Bottom of the lowest band, from local energies, in a body-centred cubic lattice with space group Ia3̄

A particle in the infinite continuum has H = −∇² + V, where

V = −6 C₁
C₁ = sin 3x sin 2y cos z + cyclic

Lengths are in units of a/2π and energies of (2πħ/a)²/2m, for a cube of side a. Reciprocal vectors G = (h, j, l) have integer entries with h + j + l even, and |G|² = h² + j² + l². Bound the least energy E₀, which is measured from V's mean. “+ cyclic” adds the two images, under x → y → z → x, of all the terms before it in its sum.

Bounds are rounded outwards (lower ones down, upper ones up). Percentages come from the printed numbers.

Term by term V ≥ −(6×3) = −18, and subdividing the cell proves V ≥ v = −13.7. To improve on E₀ ≥ −13.7, write H = (∇ + ∇S)†·(∇ + ∇S) + ε, with S real and periodic. Here ε = V + ∇²S − |∇S|² is the local energy of exp(−S). The first term is nonnegative and annihilates exp(−S), so min ε ≤ E₀ ≤ max ε (Barta).

Build S from C₁. Each symmetrized wave C below has −∇²C = tC, so its coefficient in ∇Cᵢ·∇Cⱼ is that in CᵢCⱼ times (tᵢ + tⱼ − t)/2.

wave | t | size at most
C₁ | 14 | 3
C₂ = cos 2x + cos 2y + cos 2z | 4 | 3
C₃ = sin 2x cos y sin z + cyclic | 6 | 3
C₄ = cos 4x + cos 4y + cos 4z | 16 | 3
C₅ = sin 4x cos y sin z + cyclic | 18 | 3
C₆ = cos(4x + 2y) + cos(4x − 2y) + cyclic | 20 | 6
C₇ = sin 4x cos y sin 3z + cyclic | 26 | 3
C₈ = cos 5x sin y sin 2z + cyclic | 30 | 3
C₉ = cos 6x + cos 6y + cos 6z | 36 | 3
C₁₀ = cos 5x sin 3y sin 2z + cyclic | 38 | 3
C₁₁ = cos(6x + 2z) + cos(6x − 2z) + cyclic | 40 | 6
C₁₂ = cos 5x sin y sin 4z + cyclic | 42 | 3
C₁₃ = cos 5x sin 3y sin 4z + cyclic | 50 | 3
C₁₄ = cos(6x + 4y) + cos(6x − 4y) + cyclic | 52 | 6
C₁₅ = cos 6x cos 4y cos 2z + cyclic | 56 | 3

C₁² = 3/8 + (1/8) C₂ + (1/4) C₃ + (1/4) C₁ − (1/8) C₄ + (1/4) C₅ − (1/16) C₆ + (1/4) C₇ − (1/4) C₈ − (1/8) C₉ − (1/4) C₁₀ − (1/16) C₁₁ − (1/4) C₁₂ − (1/4) C₁₃ + (1/16) C₁₄ + (1/8) C₁₅, so |∇C₁|² = 21/4 + (3/2) C₂ + (11/4) C₃ + (7/4) C₁ − (3/4) C₄ + (5/4) C₅ − (1/4) C₆ + (1/4) C₇ + (1/4) C₈ + (1/2) C₉ + (5/4) C₁₀ + (3/8) C₁₁ + (7/4) C₁₂ + (11/4) C₁₃ − (3/4) C₁₄ − (7/4) C₁₅

For S = s₁C₁, ε has mean −5.25 s₁², and its terms include C₁ times −6 − 14 s₁ − 1.75 s₁².

The coefficient −3/7 would make ∇²S cancel V. Tuned for a term-by-term estimate, S = −0.33 C₁ gives
ε = −0.571725 − 1.570575 C₁ − 0.16335 C₂ − 0.299475 C₃ + 0.081675 C₄ − 0.136125 C₅ + 0.027225 C₆ − 0.027225 C₇ − 0.027225 C₈ − 0.05445 C₉ − 0.136125 C₁₀ − 0.0408375 C₁₁ − 0.190575 C₁₂ − 0.299475 C₁₃ + 0.081675 C₁₄ + 0.190575 C₁₅.
The waves add up to at most 10.429 in size, so E₀ ≥ −11.01.

Tuned for the true minimum, S = −0.37 C₁ gives
ε = −0.718725 − 1.059575 C₁ − 0.20535 C₂ − 0.376475 C₃ + 0.102675 C₄ − 0.171125 C₅ + 0.034225 C₆ − 0.034225 C₇ − 0.034225 C₈ − 0.06845 C₉ − 0.171125 C₁₀ − 0.0513375 C₁₁ − 0.239575 C₁₂ − 0.376475 C₁₃ + 0.102675 C₁₄ + 0.239575 C₁₅.
Subdivision proves −3.40 ≤ ε ≤ 1.1 everywhere.

Since min ε is concave in S, it can be maximized numerically, and then proved by subdivision. The listed waves join S in order of their terms' sizes in the last ε above. The shortfall is measured from the upper end of −1.214 ≤ E₀ ≤ −1.213, which Ritz's method and a Schur complement give in 515 fully symmetric functions (the ground state is positive, so it has that symmetry).

waves in S | rounded coefficient of C₁ | E₀ ≥ | relative shortfall | time
C₁ | −0.37 | −3.40 | 180% | 1.3 s
+ C₃, C₁₃ | −0.39 | −2.96 | 144% | 0.8 s
+ C₂, C₁₂, C₁₅ | −0.36 | −2.38 | 96% | 0.9 s
+ C₄, C₅, C₁₀, C₁₁, C₁₄ | −0.40 | −1.99 | 64% | 1.1 s
+ C₆, C₇, C₈, C₉ | −0.40 | −1.85 | 53% | 1.1 s

Add one wave to C₁ and optimize again, for six of the 14 others. C₁₂ with a rounded coefficient of −0.021 gives E₀ ≥ −2.94 (removing 21% of the shortfall), C₁₃ with −0.014 gives −3.12 (13%), C₁₄ with 0.0042 gives −3.16 (11%) and C₁₅ with 0.016 gives −3.12 (13%). C₂ and C₃ each remove little or nothing.

Second-order perturbation theory gives −6²×(3/8)/14 ≈ −0.9643, which is provably too high, by about 21% of |E₀|.